Frustrating spins 1/2 and 1 on a 7-site fragment of the face-centred cubic lattice

Sites 1, 2 have spin s = 1/2; sites 3…7 have spin s = 1. H = Σ J Sᵢ·Sⱼ over 13 bonds:
J = 2 on 1–5, 2–5, 2–6
J = 1 on 3–5, 3–6, 4–6, 6–7
J = x on 1–3, 2–3, 3–4, 3–7, 4–7, 5–6
As x rises from 0, bound the first point x* at which the ground state's total spin changes.

Bounds are rounded outwards (lower ones down, upper ones up), and the intercepts and slopes of the states' lines are rounded up. Percentages come from the printed bounds.

Write H = A + xB. For x ≤ 0, Lieb–Mattis applies to the sublattices {1,2,3,4,7} and {5,6}, of spins 2×1/2 + 3×1 = 4 and 2×1 = 2, so S = 2. Let E be the lowest energy with S = 2, and F that of the other 6 sectors. Certified diagonalization (<0.1 s) gives, at x = 0:
S | multiplets | energy ≥ | slope ⟨B⟩ ≤
0 | 21 | −7.756 | −0.170
1 | 51 | −8.614 | 1.676
2 | 55 | −9.542 | 4.571
3 | 39 | −7.209 | 4.448
4 | 19 | −3.691 | 4.678
5 | 6 | 0.743 | 4.723
The one sector left out has energy ≥ 6.999.

Split B into solvable pieces, with S(…) summing spins:
  S₃·S(1,2) ≥ −1×(1 + 1) = −2
  0.5 S(3,4,7)² ≥ 0
  S₅·S₆ ≥ −1×(1 + 1) = −2
Subtract the squares' s(s+1) terms, 1.5×2 = 3. So B ≥ −2 − 2 − 3 = −7. By Weyl, F ≥ −8.614 − 7x while E's state at x = 0 gives E ≤ −9.541 + 4.571x, so x* ≥ 0.927/11.571 ≥ 0.0801.

E and F are concave, so they lie above their chords and below their states' lines ⟨A⟩ + x⟨B⟩. The spin holds while one of E's lines is under F's chords, and has changed once one of F's lines is under E's chords. A coarse scan first finds the spin changed at x = 0.5, so start there.
x = 0.5: E ≥ −7.375 with line −9.329 + 3.91x, and F ≥ −7.884 (S = 0) with line −7.692 − 0.381x.
  −9.541 + 4.571x minus F's chord is −0.927 at 0 and 0.6285 at 0.5, so x* ≥ 0.5×0.927/1.5555 ≥ 0.297.
  S = 1's line from x = 0, −8.613 + 1.676x, minus E's chord is 0.929 at 0 and −0.4 at 0.5, so x* ≤ 0.5×0.929/1.329 ≤ 0.350.
x = 0.32: E ≥ −8.118 with line −9.49 + 4.292x, and F ≥ −8.101 (S = 1) with line −8.584 + 1.513x.
  [0, 0.32] is safe: at worst, at 0.32, −8.116 < −8.101.
  −9.49 + 4.292x minus F's chord is −0.01556 at 0.32 and 0.54 at 0.5, so x* ≥ 0.32 + 0.18×0.01556/0.55556 ≥ 0.3250.
  −8.584 + 1.513x minus E's chord is 0.01816 at 0.32 and −0.4525 at 0.5, so x* ≤ 0.32 + 0.18×0.01816/0.47066 ≤ 0.3270.
x = 0.328: E ≥ −8.0831 with line −9.4868 + 4.2798x, and F ≥ −8.0883 (S = 1) with line −8.5824 + 1.5066x.
  −9.4868 + 4.2798x minus F's chord is −0.016264 at 0.32 and 0.0052744 at 0.328, so x* ≥ 0.32 + 0.008×0.016264/0.0215384 ≥ 0.3260.
  −8.5824 + 1.5066x minus E's chord is 0.017712 at 0.32 and −0.0051352 at 0.328, so x* ≤ 0.32 + 0.008×0.017712/0.0228472 ≤ 0.3263.

So 0.3260 ≤ x* ≤ 0.3263. The width is 0.092% of the lower end, and Weyl's bound reached 25% of that end. To first order in x, S = 1 would cross at (−8.614 + 9.542)/(4.571 − 1.676) ≈ 0.321. Classical spins start to cant near 0.333. Further diagonalization finds a ground state with S = 1 at x = 0.327; S = 0 at x = 0.5, 1, 1.5, 2, 3, 5 and 10.